The saturation field of a Heisenberg magnet on a graph of six sites and nine bonds

Site i has spin sᵢ and spin vector Sᵢ (ħ = 1). When −BΣᵢ Sᵢᶻ is added, the fully polarized state is a ground state exactly when B ≥ B*. Enclose B* for
  (a) H = S₁·S₂ + S₁·S₃ + S₂·S₄ + S₂·S₅ + S₃·S₄ + S₃·S₅ + S₃·S₆ + S₄·S₅ + S₅·S₆, with all spins 1/2
  (b) H = 2S₁·S₂ + 2S₁·S₃ + S₂·S₄ + S₂·S₅ + 2S₃·S₄ + 2S₃·S₅ + S₃·S₆ + 3S₄·S₅ + 2S₅·S₆, with all spins 1/2

Bounds are rounded outwards (lower ones down, upper ones up). Percentages come from the rounded numbers as printed.

(a) Put nᵢ = sᵢ − Sᵢᶻ ≥ 0 and let J be the couplings. Counted from the polarized state, the energy is Σ Jnᵢnⱼ + Σ (B − Σⱼ Jsⱼ)nᵢ plus the transverse exchange. With |A|² = A†A, that exchange is the cross part of W/2, where
  W = (1/4)|4S₁⁺ + S₂⁺ + S₃⁺|² + (1/4)|S₃⁺ + S₅⁺ + 4S₆⁺|² + (1/3)|S₂⁺ + S₃⁺ + 3S₄⁺ + S₅⁺|² + (1/168)|−7S₂⁺ + 14S₃⁺ + 5S₅⁺|² + (1/136)|17S₂⁺ + 7S₅⁺|² + (108/119)|S₅⁺|².
The rest of W is Σ κᵢSᵢ⁻Sᵢ⁺, and Sᵢ⁻Sᵢ⁺ = nᵢ(2sᵢ + 1 − nᵢ) ≤ 2sᵢnᵢ. Both W and Σ Jnᵢnⱼ are nonnegative and can be dropped. So no number of flips lowers the energy once B ≥ Σⱼ Jsⱼ + κᵢsᵢ at every site:
site | Σⱼ Jsⱼ | κᵢ | field
1 | 1 | 4 | 3
2 | 3/2 | 1/4 + 1/3 + 7/24 + 17/8 = 3 | 3
3 | 2 | 1/4 + 1/4 + 1/3 + 7/6 = 2 | 3
4 | 3/2 | 3 | 3
5 | 2 | 1/4 + 1/3 + 25/168 + 49/136 + 108/119 = 2 | 3
6 | 1 | 4 | 3
So B* ≤ 3.

One magnon, made by Σ uᵢSᵢ⁻, lowers the energy if B < Σ Jsᵢsⱼ(uᵢ − uⱼ)²/Σ sᵢuᵢ². With u = (−2, 2, 4, −1, −3, 0),
  B* ≥ [(1/2)·4² + (1/4)·6² + (1/2)·3² + (1/2)·5² + (1/4)·7² + (1/4)·2²]/[2² + (1/2)·4² + (1/2)·1² + (1/2)·3²] = 189/68 ≥ 2.7794.

Hence 2.7794 ≤ B* ≤ 3, a gap of 7.9% of the lower bound. Numerically (uncertified) B* ≈ 2.7935, so the upper bound has 94% of the slack.

(b) Now
  W = (1/7)|7S₁⁺ + 2S₂⁺ + 2S₃⁺|² + (1/8)|S₃⁺ + 2S₅⁺ + 8S₆⁺|² + (1/5)|S₂⁺ + 2S₃⁺ + 5S₄⁺ + 3S₅⁺|² + (1/280)|8S₂⁺ + 11S₃⁺ + 14S₅⁺|² + (3/98)|14S₂⁺ − 3S₃⁺|² + (88/49)|S₃⁺|².
It is enough that B reach these fields:
site | Σⱼ Jsⱼ | κᵢ | field
1 | 2 | 7 | 11/2
2 | 2 | 4/7 + 1/5 + 8/35 + 6 = 7 | 11/2
3 | 7/2 | 4/7 + 1/8 + 4/5 + 121/280 + 27/98 + 88/49 = 4 | 11/2
4 | 3 | 5 | 11/2
5 | 4 | 1/2 + 9/5 + 7/10 = 3 | 11/2
6 | 3/2 | 8 | 11/2
So B* ≤ 11/2.

With u = (1, −1, −2, −4, 8, −2),
  B* ≥ [2² + (3/4)·3² + (1/4)·9² + 10² + (3/4)·12²]/[1² + 2² + (1/2)·4² + (1/2)·8²] = 239/45 ≥ 5.3111.

Hence 5.3111 ≤ B* ≤ 5.5, a gap of 3.6% of the lower bound. Numerically B* ≈ 5.3140, so the upper bound has 98% of the slack.